Ground-state bootstrap of a double well coupled to a harmonic mode

On the whole of ℝ², with ħ = 1, H = ½(p_x² + p_y²) + V and
  V = (x² − 2)² + 0.25(y − x)².
Bound the ground energy E₀ on both sides.

Bounds, including derived ones, are rounded outwards (lower ones down, upper ones up). Widths and growth factors come from the printed numbers, and keep two significant digits.

Expanded, V = x⁴ − 3.75x² − 0.5xy + 0.25y² + 4. The ground state is invariant under (x, y) → (−x, −y). The partial derivatives of V are
  V_x = 4x³ − 7.5x − 0.5y
  V_y = −0.5x + 0.5y
Stationarity, ⟨[H, O]⟩ = 0, gives
  O = xp_x: ⟨p_x²⟩ = 4⟨x⁴⟩ − 7.5⟨x²⟩ − 0.5⟨xy⟩
  O = yp_y: ⟨p_y²⟩ = −0.5⟨xy⟩ + 0.5⟨y²⟩
  O = xp_y − yp_x: −4⟨x³y⟩ − 0.5⟨x²⟩ + 8⟨xy⟩ + 0.5⟨y²⟩ = 0
So E₀ = ⟨ε⟩, with ε = 3x⁴ − 7.5x² − xy + 0.5y² + 4.

Every state has ⟨O†O⟩ ≥ 0, and the ground state also has ⟨O†[H, O]⟩ ≥ 0, as O cannot lower its energy. For O = ∂_x + W, with a polynomial W, these are ⟨P⟩ ≥ 0 and ⟨N⟩ ≥ 0, where
  P = xV_x + W² − W_x, N = ½V_xx − 2WV_x + 0.5|∇W|², and likewise in the other variables.

From below:
  O = ∂_x + 0.6x − 0.4y: P₁ = 4x⁴ − 7.14x² − 0.98xy + 0.16y² − 0.6
  O = ∂_y − 0.4x + 0.5y: P₂ = 0.16x² − 0.9xy + 0.75y² − 0.5
  ε − 0.5P₁ − 0.5P₂ = x⁴ − 4.01x² − 0.06xy + 0.045y² + 4.55
This equals 0.4 + Σ vᵀGv, where the positive pivots of G's Gaussian elimination show that it is a sum of squares:
  v = (x², 1), G = [1, −2.0175; −2.0175, 4.15], pivots ≈ 1.0, 0.080
  v = (y, x), G = [0.045, −0.03; −0.03, 0.025], pivots ≈ 0.045, 0.0050
Hence E₀ ≥ 0.4.

From below:
  O = ∂_x − 1.72x − 0.099y + 0.911x³: P₃ = 0.829921x⁶ + 0.86616x⁴ − 0.180378x³y − 7.2746x² − 0.15944xy + 0.009801y² + 1.72
  O = ∂_x − 0.309x − 0.099y + 0.701x³: N₄ = −5.608x⁶ + 15.1983045x⁴ + 1.493x³y + 0.715173x² − 1.794xy − 0.099y² − 3.697359
  O = ∂_y − 0.954x + 0.7y + 0.127x³: P₅ = 0.016129x⁶ − 0.242316x⁴ + 0.1778x³y + 0.910116x² − 1.8356xy + 0.99y² − 0.7
  O = ∂_y − 0.452x + 0.7y + 0.053x³: N₆ = 0.0656405x⁴ − 0.053x³y − 0.523868x² + 1.152xy − 0.7y² + 0.597152
  ε − 0.84P₃ − 0.13N₄ − 0.42P₅ − 0.061N₆ = 0.02513218x⁶ + 0.3944146645x⁴ − 0.11401548x³y − 1.832601262x² + 0.0678296xy + 0.13153716y² + 3.293430398
This equals 1.27 + Σ vᵀGv:
  v = (x², 1), G = [0.4256146645, −0.922500631; −0.922500631, 2.023430398], pivots ≈ 0.43, 0.024
  v = (x³, y, x), G = [0.02513218, −0.05700774, −0.0156; −0.05700774, 0.13153716, 0.0339148; −0.0156, 0.0339148, 0.0124], pivots ≈ 0.025, 0.0022, 0.0017
Hence E₀ ≥ 1.27.

From above:
  O = ∂_x + 0.766x − 0.499y + 0.145x³: P₇ = 0.021025x⁶ + 4.22214x⁴ − 0.14471x³y − 7.348244x² − 1.264468xy + 0.249001y² − 0.766
  O = ∂_x + 1.1x − 0.139y + 0.024x³: N₈ = −0.192x⁶ − 8.437408x⁴ + 1.136x³y + 22.5792x² − 0.985xy − 0.139y² − 3.1353395
  O = ∂_y − 2.04x + 0.651y + 0.698x³: P₉ = 0.487204x⁶ − 2.84784x⁴ + 0.908796x³y + 4.1616x² − 3.15608xy + 0.923801y² − 0.651
  O = ∂_y − 0.132x + 0.692y − 0.003x³: N₁₀ = −0.0029595x⁴ + 0.003x³y − 0.130812x² + 0.824xy − 0.692y² + 0.498144
  −ε − 0.001P₇ − 0.36N₈ − 0.001P₉ − 1.6N₁₀ = 0.068611771x⁶ + 0.04082778x⁴ − 0.414524086x³y − 0.416026156x² + 0.040620548xy + 0.656067198y² − 3.66689118
This equals −4.4 + Σ vᵀGv:
  v = (x², 1), G = [0.07282778, −0.224513078; −0.224513078, 0.73310882], pivots ≈ 0.073, 0.041
  v = (x³, y, x), G = [0.068611771, −0.207262043, −0.016; −0.207262043, 0.656067198, 0.020310274; −0.016, 0.020310274, 0.033], pivots ≈ 0.069, 0.030, 0.0031
Hence E₀ ≤ 4.4.

Give weight 1 to x and weight 2 to y and each momentum. Both conditions, for all O up to a total weight, and stationarity, for products of two such O, form a semidefinite program in the moments. Its least and greatest ⟨H⟩ bound E₀, and its duals are checked exactly. The width between the bounds is relative to the zero-point energy, E₀ − min V ≈ 2.21.

constraints | free moments | lower | upper | width | seconds
⟨V⟩ with position moments only | 4 | 0 | none | — | 0.01
weight 2, without ⟨O†[H, O]⟩ ≥ 0 | 4 | 0.53 | none | — | 0.02
weight 2 (6 operators) | 4 | 0.53 | 3.31 | 1.3 | 0.03
weight 3 (10 operators) | 8 | 1.98 | 3.31 | 0.60 | 0.04
weight 4 (20 operators) | 13 | 2.198 | 2.43 | 0.10 | 0.08
weight 5 (30 operators) | 22 | 2.2094 | 2.231 | 0.0098 | 0.2
weight 6 (50 operators) | 29 | 2.2105810 | 2.210658 | 3.5×10⁻⁵ | 0.6
weight 7 (70 operators) | 45 | 2.21058482 | 2.21058554 | 3.3×10⁻⁷ | 2
weight 8 (105 operators) | 54 | 2.21058496 | 2.21058497 | 4.5×10⁻⁹ | 5

Trial states give E₀ ≤ 2.240 (Hartree product) and E₀ ≤ 2.21058498 (44 oscillator states a variable). The bootstrap's upper bound passes the first at weight 5.

With constraints left out at weight 6, each bound's distance from the opposite end of the best interval, [2.21058496, 2.21058497], grows by the factor in brackets:

restriction | lower | upper
momenta appear in no product | 1.99 (×56000) | 3.21 (×14000)
no product of two momenta | 2.2080 (×650) | 2.296 (×1200)
⟨O†O⟩ only without momenta | 2.21047 (×29) | 2.2127 (×29)
⟨O†[H, O]⟩ ≥ 0 only to weight 5, stationarity kept | 2.2094 (×300) | 2.231 (×280)
no O of weight 6 acts on y | 2.21025 (×84) | 2.228 (×240)

The same constraints bound other means. The further columns are uncertified.

mean of | certified at weight 6 | a loose optimum at weight 2, without ⟨O†[H, O]⟩ ≥ 0 | Hartree product state
x² | [1.65998, 1.66013] | 2.010 | 1.70
y² | [2.12053, 2.12105] | 2.13 | 2.25
xy | [1.46507, 1.46545] | 1.57 | 1.54
x⁴ | [3.68842, 3.68884] | 4.038 | 3.81
p_x² | [1.57127, 1.57170] | 0.30 | 1.70

The loose optimum has ⟨x⁴⟩/⟨x²⟩² = 1.00, as if |x| took a single value, while the true ratio is in [1.338, 1.339]. The covariance of x and y is in [1.46507, 1.46545], so they are correlated. The variance of x is at least 1.659, so the dipole sum rule makes its polarizability at least 4 × 1.659² ≥ 11.009.